Electron capture from hydrogen (n = 2) into Na¹⁰⁺ (n = 13)

An electron in ℝ³ has H = −½Δ − 11/r_A − 1/r_B in atomic units, with A and B fixed R apart. In ξ = (r_A+r_B)/R and η = (r_B−r_A)/R, the level 13qπ of NaH¹¹⁺ has axial angular momentum m = 1, no node in ξ and 11 nodes in η, and 14rπ has one more in η (the names are those of the united atom). How close do their energies E come for 35 ≤ R ≤ 45?

Bounds are rounded outwards (lower ones down, upper ones up). Percentages and the tables' bounds on the gap come from the printed numbers.

A's n = 13 parabolic state with n₁ = 0, n₂ = 11 has E ≈ −0.3580 − 1/R − 39/(2R²) − 389.7/R³, and B's n = 2 state with n₂ = 0 has E ≈ −1/8 − 11/R + 66/R³. To order 1/R these uncertified curves meet at 10/(315/1352) = 42.9, and with all their terms at 39.6. Their combinations have 11 + 0 = 11 or 12 nodes in η.

With E = −2p²/R², 2r_Ar_B(H−E) is the sum of X = −∂(ξ²−1)∂ + 1/(ξ²−1) + p²(ξ²−1) − 12Rξ on ξ > 1 and Y = −∂(1−η²)∂ + 1/(1−η²) + p²(1−η²) − 10Rη on |η| < 1. Both levels use X's lowest eigenvalue α, with Y's twelfth or 13th β. Those never coincide, so 13qπ and 14rπ can't cross. As α + β grows with p and vanishes at a level, the level is above a trial energy exactly when α + β > 0 there. On Laguerre and Legendre series, X and Y are diagonal plus a sum of squares. Dropping the squares beyond a cut gives exact floors under α and β, and zeroing the coefficients beyond it gives ceilings.
At R = 39.5 and p = 17.8, 13qπ has α ≤ −433 and β ≤ 430, so α + β ≤ −3, and 14rπ has α ≥ −433.1 and β ≥ 433.7, so α + β ≥ 0.6. In Y, 316.8(1−η²) − 395.0η crests at η = −0.62 with the value 439.9, 10.6 above 13qπ's β ≈ 429.3, so the electron has to tunnel from B to A.

At 39.5, cuts at N Laguerre and L Legendre terms give:
N | L | 13qπ | 14rπ | apart by at least | time
3 | 20 | [−1.29, −0.38] | [−1.11, −0.34] | overlap | 10 ms
3 | 23 | [−0.750, −0.406] | [−0.611, −0.374] | overlap | 20 ms
3 | 26 | [−0.534, −0.408] | [−0.473, −0.395] | overlap | 20 ms
3 | 29 | [−0.422, −0.410] | [−0.417, −0.403] | overlap | 20 ms
4 | 32 | [−0.41227, −0.41202] | [−0.40455, −0.40432] | 0.00747 | 20 ms
5 | 35 | [−0.41207, −0.41206] | [−0.40436, −0.40435] | 0.0077 | 20 ms

From 35 to 45 the two trade places. The last column has each one's probability (uncertified) of being on B's side of the crest in Y's potential.
R | 13qπ | 14rπ | gap ≤ | on B
35 | [−0.446, −0.445] | [−0.420, −0.419] | 0.027 | 0.78, 0.21
38 | [−0.422, −0.421] | [−0.411, −0.410] | 0.012 | 0.61, 0.35
39.5 | [−0.412062, −0.412061] | [−0.404354, −0.404353] | 0.00771 | 0.27, 0.69
40.5 | [−0.4081, −0.4080] | [−0.3988, −0.3987] | 0.0094 | 0.09, 0.86
43 | [−0.402, −0.401] | [−0.384, −0.383] | 0.019 | 0.01, 0.94
45 | [−0.399, −0.398] | [−0.372, −0.371] | 0.028 | <0.01, 0.95

A table says nothing between its rows, but the product RE falls as R grows, by the virial theorem. So on a stretch [x, y] the gap is at least (y × 14rπ's floor at y − x × 13qπ's ceiling at x)/y. For instance,
on [42.7, 45], (42.7×0.402 − 45×0.372)/45 ≥ 0.00945;
on [41.4, 42.7], (41.4×0.405 − 42.7×0.386)/42.7 ≥ 0.00666;
on [40.59, 41.4], (40.59×0.4077 − 41.4×0.3932)/41.4 ≥ 0.00652;
on [39.65, 40.06], (39.65×0.4113 − 40.06×0.4014)/40.06 ≥ 0.00569;
on [39.27, 39.65], (39.27×0.4132 − 39.65×0.4036)/39.65 ≥ 0.00563;
on [38.86, 39.27], (38.86×0.4155 − 39.27×0.4055)/39.27 ≥ 0.00566;
on [35.9, 37.46], (35.9×0.4376 − 37.46×0.4124)/37.46 ≥ 0.00697;
on [35, 35.9], (35×0.445 − 35.9×0.418)/35.9 ≥ 0.0158.
11 stretches prove a gap of at least 0.00500, 22 stretches (0.6 s) prove 0.00700, and 57 stretches (1.7 s) prove 0.00760. So the least gap is in [0.00760, 0.00771], which fixes it to 1.4%; its top end is 6.2% of hydrogen's n = 2 binding energy.

The slopes of the two series differ by 10/R² − 39/R³ − 1367/R⁴ = 0.00521 at R = 39.5. With that, Landau–Zener theory (no bound) gives even odds of capture in one passage at the radial speed π(0.00771)²/(2 ln 2 × 0.00521) = 0.026.